Intermediate Hamiltonians for the Yukawa (Debye–Hückel) potential in two dimensions

In the continuum in two dimensions, H = −½∇² + V(r) in atomic units, with V(r) = −e^(−0.2r)/r. Bound the lowest level E with m = 0 and with |m| = 1, by splitting off a solvable Coulomb Hamiltonian H₀ and projecting the rest on N functions. Errors, in brackets, are relative to the binding energy.

Bounds are rounded outwards (lower ones down, upper ones up), and the Sturmians' κ and Z in the safe direction. Errors come from the printed numbers.

Write H = H₀ + W with W > 0. By Cauchy–Schwarz, W ≥ Σ|i⟩(B⁻¹)ᵢⱼ⟨j| for any N functions, where Bᵢⱼ = ⟨i|1/W|j⟩. Bazley takes H₀'s lowest eigenstates, so the levels are bounded below by those of an N×N matrix, but capped at the first level of H₀ that is left out. Ritz's upper bound uses ⟨i|W|j⟩ in place of B⁻¹. Integrals and eigenvalues are enclosed in interval arithmetic, and errors are measured from the middle of a validated node count's interval. The tables give that matrix's lowest eigenvalue, the cap, and the resulting bounds.

For m = 0, −1.80953888 < E < −1.80953887, and the next level is between −0.078641 and −0.078640. The base potential −1/r leaves W = 1/r − e^(−0.2r)/r. H₀'s levels begin −2, −2/9 and −0.08, and its first two reduced radial functions are √r e^(−2r) and (1 − 4r/3)√r e^(−2r/3). In the first, ⟨1/W⟩ ≈ 5.256245, whose inverse 0.1902499 replaces ⟨W⟩ = 4/21 ≈ 0.190476. For N = 2, with normalized functions, B ≈ [[5.256245, −0.08725648], [−0.08725648, 6.989560]] and B⁻¹ ≈ [[0.190289, 0.00237554], [0.00237554, 0.143100]].
N | matrix's lowest | cap | lower | Ritz | lower, next level
1 | −1.8097501 | −2/9 | −1.80976 (0.012%) | −1.809523 (0.00088%) | −0.223 (184%)
2 | −1.809714 | −0.08 | −1.80972 (0.010%) | −1.809528 (0.00060%) | −0.0800 (1.7%)
3 | −1.809708 | −2/49 | −1.80971 (0.0095%) | −1.8095291 (0.00054%) | −0.07913 (0.62%)
4 | −1.809705 | −2/81 | −1.80971 (0.0095%) | −1.8095294 (0.00052%) | −0.07909 (0.57%)
6 | −1.809704 | −2/169 | −1.80971 (0.0095%) | −1.8095295 (0.00052%) | −0.07906 (0.53%)

Bound Coulomb states are not complete, but the Sturmians Sₙ, which are √r e^(−κr) times Laguerre polynomials orthonormal in the weight 1/r, are. With a base −Z/r, they make H₀ + ½κ² diagonal, with entries κ(n + 0.5) − Z for n = 0, 1, …. Projecting W on Sₙ/r then proves E ≥ −½κ² if that diagonal plus B⁻¹ is positive, and no omitted entry is negative. Any Z ≥ 1 keeps W positive, and Z is taken about as large as the omitted entries allow. The Ritz column uses its own κ, at which −½κ² is its result. For N = 1, κ = 1.902464 and Z = 2.8 give the entries −1.848768 and 0.053696, and B⁻¹ ≈ 1.84876817 lifts the first to 1.7×10⁻⁷. For N = 2, κ = 1.90238757 and Z = 4.7 give the entries −3.748806215, −1.846418645 and 0.055968925. Then B ≈ [[0.2667128164, 0.003300639044], [0.003300639044, 0.2605799315]], and the sum [[0.001132725, −0.04749865], [−0.04749865, 1.991777]] has determinant 1.4×10⁻⁸.
N | κ | Z | lower | Sturmian Ritz | time
1 | 1.902464 | 2.8 | −1.80969 (0.0084%) | −1.8048 (0.26%) | 40 ms
2 | 1.90238757 | 4.7 | −1.80953924 (0.000020%) | −1.809517 (0.0012%) | 0.3 s
From below, one Sturmian beats the best result with six bound states.

For |m| = 1, −0.072274766 < E < −0.072274765. With the base −1/r, H₀'s levels begin −2/9, −0.08 and −2/49, and its first two reduced radial functions are r^(3/2) e^(−2r/3) and (1 − 4r/15)r^(3/2) e^(−2r/5). In the first, ⟨1/W⟩ ≈ 6.68465, whose inverse 0.149596 replaces ⟨W⟩ = 1852/12167 ≈ 0.152215. For N = 2, with normalized functions, B ≈ [[6.684654, −0.7176519], [−0.7176519, 10.93507]] and B⁻¹ ≈ [[0.150658, 0.00988745], [0.00988745, 0.0920978]].
N | matrix's lowest | cap | lower | Ritz
1 | −0.072626 | −0.08 | −0.0800 (11%) | −0.0700 (3.1%)
2 | −0.072717 | −2/49 | −0.07272 (0.62%) | −0.07177 (0.70%)
3 | −0.072682 | −2/81 | −0.07269 (0.57%) | −0.07192 (0.49%)
4 | −0.072665 | −2/121 | −0.07267 (0.55%) | −0.07197 (0.42%)
6 | −0.0726502 | −2/225 | −0.07266 (0.53%) | −0.07201 (0.37%)
The cap sets the lower bound on E at N = 1.

With Sturmians, the entries are κ(n + 1.5) − Z. For N = 1, κ = 0.406 and Z = 1.01 give the entries −0.401 and 0.005, and B⁻¹ ≈ 0.401047 lifts the first to 0.000047. For N = 2, κ = 0.383 and Z = 1.33 give the entries −0.7555, −0.3725 and 0.0105. Then B ≈ [[1.272619, 0.2765420], [0.2765420, 1.182917]], and the sum [[0.0723358, −0.193531], [−0.193531, 0.518112]] has determinant 0.000024.
N | κ | Z | lower | Sturmian Ritz | time
1 | 0.406 | 1.01 | −0.0825 (14%) | none found | 50 ms
2 | 0.383 | 1.33 | −0.0734 (1.6%) | −0.0644 (11%) | 0.1 s
3 | 0.38055 | 1.71 | −0.07241 (0.19%) | −0.0707 (2.2%) | 0.2 s
4 | 0.38031 | 2 | −0.072318 (0.060%) | −0.07196 (0.44%) | 0.3 s
6 | 0.3801993 | 2.8 | −0.07227576 (0.0014%) | −0.072260 (0.020%) | 0.6 s
From below, three Sturmians beat the best result with six bound states.